Heat-bath dynamics of sequences of 4 letters with forbidden neighbours

Each site of an infinite chain holds one of a, b, c, d. There may be no string ad, bb, cc or da. All allowed configurations have equal weight. At rate 1 each site is redrawn given all the others. Bound the generator's gap Δ in equilibrium.

All bounds are rounded outwards (lower ones down, upper ones up). The percentage width comes from the printed bounds, as does the percentage after “at least”, which is rounded down.

Minus the generator is H = Σhᵢ, with projectors hᵢ = 1 − (conditional average over site i). In each context, with a dot for that site, the odds of a:b:c:d are
1:1:1:0 in a·a
1:0:1:0 in a·b b·a
1:1:0:0 in a·c c·a
0:1:1:0 in a·d d·a
1:0:1:1 in b·b
1:0:0:1 in b·c c·b
0:0:1:1 in b·d d·b
1:1:0:1 in c·c
0:1:0:1 in c·d d·c
0:1:1:1 in d·d
The moves connect all fillings of 2 or more sites, so only constants are invariant.

Path coupling gives Δ ≥ κ if a one-site difference between two copies always heals faster, by κ, than it spreads. The same update rule extends to forbidden configurations, so the copies may pass through those. The difference heals at rate 1, and spreads at the total variation by which it shifts a neighbour's law. When the site beyond is a, b, c, d, that is:
difference | either side | worst total
a/b | 1/3, 1/3, 1/2, 1/2 | 1
a/c | 1/3, 1/2, 1/3, 1/2 | 1
a/d | 1/3, 1/2, 1/2, 1/3 | 1
b/c | 1/2, 1/3, 1/3, 1/2 | 1
b/d | 1/2, 1/3, 1/2, 1/3 | 1
c/d | 1/2, 1/2, 1/3, 1/3 | 1
So κ = 1 − 1 = 0, which fails.

H² is H plus anticommutators, and only nearby ones can be negative. They obey {hᵢ,hⱼ} ≥ −c(hᵢ + hⱼ), with c the largest canonical correlation below 1 between the two sites, given the rest. The leading cases, one for each nonzero value:
context | joint weights | c²
a··a | [[1,1,1,0], [1,0,1,0], [1,1,0,0], [0,0,0,0]] | (36x − 1)(4x − 1) = 0, x = 1/4
So c ≤ 1/2: H² ≥ (1 − 2c)H just fails.

The transfer matrix on a, b, c, d is [[1,1,1,0], [1,0,1,1], [1,1,0,1], [0,1,1,1]]. From (x + 1)²(x − 1)(x − 3) = 0 its top eigenvalue is 3, with eigenvector (1, 1, 1, 1). So P(aa) = 1/12, P(ab) = 1/12, P(ac) = 1/12, P(ba) = 1/12, P(bc) = 1/12, P(bd) = 1/12, P(ca) = 1/12, P(cb) = 1/12, P(cd) = 1/12, P(db) = 1/12, P(dc) = 1/12, P(dd) = 1/12.

Upper bounds. A test function Σₓe^(ikx)uₓ gives Δ ≤ f/S, its Dirichlet form over its variance, per site. Below, [w] is 1 where the string w occurs and 0 elsewhere. For u = [b] at k = π, f sums probability × rate × |change|² over one direction of each move that contributes: a(b→a)a 1/36 × 1/3 × 1; a(b→a)c 1/36 × 1/2 × 1; a(c→b)a 1/36 × 1/3 × 1; a(c→b)d 1/36 × 1/2 × 1; c(b→a)a 1/36 × 1/2 × 1; c(b→a)c 1/36 × 1/3 × 1; c(d→b)c 1/36 × 1/3 × 1; c(d→b)d 1/36 × 1/2 × 1; d(c→b)a 1/36 × 1/2 × 1; d(c→b)d 1/36 × 1/3 × 1; d(d→b)c 1/36 × 1/2 × 1; d(d→b)d 1/36 × 1/3 × 1. S is the Fourier sum of the covariances at all distances. The best few distinct bounds from each length of string, with k the best multiple of π/2 or π/3 for each u:
u | mean | covariance at distance 0, 1, … | k | S | f | Δ ≤
[a] | 1/4 | 3/16, 1/48, 1/48 | 0 | 9/32 | 5/36 | 40/81
[b] | 1/4 | 3/16, −1/16, 1/48 | π | 3/8 | 5/36 | 10/27
[a] − [b] | 0 | 1/2, −1/12, 1/18 | π | 13/16 | 10/27 | 160/351
[aa] | 1/12 | 11/144, 1/48, 1/432 | 0 | 37/288 | 7/54 | 112/111
[ab] | 1/12 | 11/144, −1/144, 1/432 | π | 7/72 | 5/54 | 20/21
Optimizing u on 2, 3, 4, 5 sites (8, 24, 72, 216 parameters, 0.1 s) gives Δ ≤ 10/27, 0.3507, 0.3502, 0.3502 at k = 0.

Lower bounds. Let εₘ be the least nonzero level of m consecutive terms with the worst fixed boundary. Terms more than 1 apart commute, so their products are ≥ 0, and ‖h‖ ≤ 1. Squaring the block and adding its translates, as Knabe did, then gives Δ ≥ (mεₘ − 1)/(m − 1). Gosset and Mozgunov's weights j(m + 1 − j) on the terms give (35/32)(ε₅ − 1/7) at m = 5. A semidefinite program also finds a γ for which H² − γH splits into positive m-term pieces and positive distant products, so Δ ≥ γ.
m | largest matrix | εₘ ≥ | that boundary | Knabe | Gosset–Mozgunov | unknowns in the program | γ | seconds
2 | 7 | 1/2 | a…a | none | none | 24 | none | 0.01
3 | 21 | 0.4489 | a…a | 0.173 | 0.206 | 312 | 0.293 | 0.07
4 | 61 | 0.4132 | a…a | 0.2176 | 0.253 | 3120 | 0.3480 | 5
5 | 183 | 0.3984 | a…a | 0.248 | 0.2795 | – | not run | 0.2

So 0.3480 ≤ Δ ≤ 0.3502, a width of 0.63% of the upper bound. The level ε₅ exceeds Δ by at least 13%.